Ground-state bootstrap of an anharmonic well in a magnetic field

A spinless particle of unit mass and charge moves in ℝ², with ħ = 1, in a uniform field B = 4 across the plane. H = ½(p − A)² + V, with A = ½B(−y, x) and
  V = 0.5x² + 0.5x⁴ − y² + 0.5y⁴ + 0.5x²y² + xy².
Bound the ground energy E₀ on both sides.

Bounds, including those on V and trial energies, are rounded outwards (lower ones down, upper ones up). Widths, growth factors and percentages come from the printed numbers, and keep two significant digits.

Expanded,
  H = 0.5p_x² + 0.5p_y² − 2xp_y + 2yp_x + 0.5x⁴ + 0.5x²y² + 0.5y⁴ + xy² + 2.5x² + y².
Means are averaged over the symmetry y → −y with complex conjugation. The equations of motion are
  i[H, x] = p_x + 2y
  i[H, y] = p_y − 2x
  i[H, p_x] = 2p_y − 2x³ − xy² − y² − 5x
  i[H, p_y] = −2p_x − x²y − 2y³ − 2xy − 2y
and stationarity gives
  O = y: ⟨p_y⟩ − 2⟨x⟩ = 0
  O = p_x: 2⟨p_y⟩ − 2⟨x³⟩ − ⟨xy²⟩ − ⟨y²⟩ − 5⟨x⟩ = 0
  O = xy: ⟨xp_y⟩ + ⟨yp_x⟩ − 2⟨x²⟩ + 2⟨y²⟩ = 0
  O = xp_x: ⟨p_x²⟩ + 2⟨xp_y⟩ + 2⟨yp_x⟩ − 2⟨x⁴⟩ − ⟨x²y²⟩ − ⟨xy²⟩ − 5⟨x²⟩ = 0
  O = yp_y: ⟨p_y²⟩ − 2⟨xp_y⟩ − 2⟨yp_x⟩ − ⟨x²y²⟩ − 2⟨y⁴⟩ − 2⟨xy²⟩ − 2⟨y²⟩ = 0
No operator lowers the ground energy, so ⟨O†[H, O]⟩ ≥ 0:
  O = x − iy: −⟨xp_y⟩ + ⟨yp_x⟩ + 2⟨x²⟩ + 2⟨y²⟩ + 1 ≥ 0
  O = p_x + ip_y: −2⟨p_x²⟩ − 2⟨p_y²⟩ + 2⟨x³p_y⟩ − ⟨x²yp_x⟩ + ⟨xy²p_y⟩ − 2⟨y³p_x⟩ − 2⟨xyp_x⟩ + ⟨y²p_y⟩ + 5⟨xp_y⟩ − 2⟨yp_x⟩ + 3.5⟨x²⟩ + 3.5⟨y²⟩ + ⟨x⟩ + 3.5 ≥ 0
  O = p_x − ip_y: 2⟨p_x²⟩ + 2⟨p_y²⟩ − 2⟨x³p_y⟩ + ⟨x²yp_x⟩ − ⟨xy²p_y⟩ + 2⟨y³p_x⟩ + 2⟨xyp_x⟩ − ⟨y²p_y⟩ − 5⟨xp_y⟩ + 2⟨yp_x⟩ + 3.5⟨x²⟩ + 3.5⟨y²⟩ + ⟨x⟩ + 3.5 ≥ 0
  O = p_x − ix: −⟨p_x²⟩ + 2⟨xp_y⟩ − 2⟨yp_x⟩ − 2⟨x⁴⟩ − ⟨x²y²⟩ − ⟨xy²⟩ − 2⟨x²⟩ + 0.5⟨y²⟩ + 3 ≥ 0
  O = p_y − iy: −⟨p_y²⟩ + 2⟨xp_y⟩ − 2⟨yp_x⟩ − ⟨x²y²⟩ − 2⟨y⁴⟩ − 2⟨xy²⟩ + 0.5⟨x²⟩ + ⟨y²⟩ + ⟨x⟩ + 1.5 ≥ 0
Products of x and p are Weyl-ordered.

The lowest Landau level and V ≥ −0.79, which a sum of squares proves, give E₀ ≥ 1.21. With mixed moments, H equals 1.4 + v†Gv, where the positive pivots of G's Gaussian elimination show that it is a sum of squares:
  v = (p_y, ip_x, y², x², iy, x, 1), G = [0.5, −0.446, 0, 0, −0.932, −1, 0; −0.446, 0.5, 0.075, −0.094, 1, 1.23, 0.062; 0, 0.075, 0.5, 0.25, 0.124, 0.5, −0.509; 0, −0.094, 0.25, 0.5, −0.154, 0, −0.453; −0.932, 1, 0.124, −0.154, 2.018, 2.43, 0.102; −1, 1.23, 0.5, 0, 2.43, 3.406, −0.094; 0, 0.062, −0.509, −0.453, 0.102, −0.094, 0.762], pivots ≈ 0.50, 0.10, 0.44, 0.18, 0.0023, 0.031, 0.027
So E₀ ≥ 1.4.

By themselves, squares O†O with O above weight 2 add nothing, since their leading terms can't cancel. They count in the rows that impose both ⟨O†O⟩ ≥ 0 and ⟨O†[H, O]⟩ ≥ 0. The weights are 1 for x and y and 2 for each momentum. The table has the least and greatest ⟨H⟩ that the constraints allow, for all O up to a weight, from exactly checked semidefinite duals. The width between them is relative to E₀ − min V ≈ 2.68.

constraints | free moments | lower | upper | width | seconds
squares only | 16 | 1.44 | none | — | 0.01
both, weight 2 | 13 | 1.44 | 2.07 | 0.24 | 0.04
both, weight 3 | 27 | 1.868 | 1.950 | 0.031 | 0.1
both, weight 4 | 43 | 1.89136 | 1.910 | 0.0070 | 0.4
both, weight 5 | 70 | 1.89158975 | 1.89181 | 8.2×10⁻⁵ | 2
both, weight 6 | 99 | 1.89159028 | 1.89159032 | 1.5×10⁻⁸ | 14

A trial state with 46 oscillator states a mode gives E₀ ≤ 1.89159029. With constraints left out at weight 4, each bound's distance from the opposite end of the best interval, [1.89159028, 1.89159029], grows by the factor in brackets:

restriction | lower | upper
momenta appear in no product | 1.77 (×530) | 2.06 (×9.1)
no product of two momenta | 1.8877 (×17) | 1.919 (×1.5)
no O above weight 2 mixes variables | 1.881 (×46) | 1.927 (×1.9)
⟨O†[H, O]⟩ ≥ 0 only to weight 3, stationarity kept | 1.868 (×100) | 1.947 (×3.0)
⟨O†O⟩ only to weight 3 | 1.8846 (×30) | 1.921 (×1.6)

With ⟨H⟩ at most the trial state's energy, the constraints bound other means, beside uncertified values.

mean of | certified at weight 4 | an optimum with squares only
L = xp_y − yp_x | [0.819, 0.842] | 2.18
x² + y² | [0.8394, 0.8493] | 1.53
x | [−0.2220, −0.2197] | −0.38
x² − y² | [−0.4454, −0.4383] | −1.00
(x² + y²)² | [1.320, 1.342] | 2.43

The trial states (x + iy)ᵐ exp(−(x² + y²)/4v) have energies
  m = 0: 0.25/v + 3.5v + 3.5v² ≤ 2.076 at v = 0.22
  m = 1: 0.5/v − 2 + 7v + 10.5v² ≤ 2.315 at v = 0.21
At B = 0, weight 4 and a trial state put the ground energy in [0.77198, 0.77215], so the diamagnetic shift is in [1.119440, 1.119611]. Keeping the zero-field state adds B²⟨x² + y²⟩/8 ≈ 1.915, which is 71% above the shift's upper bound. In other fields, at weight 4:

B | E₀ | ⟨xp_y − yp_x⟩
2 | [1.1173, 1.1202] | [0.235, 0.248]
6 | [2.769, 2.797] | [1.85, 2.48]
8 | [3.670, 3.713] | [3.22, 4.00]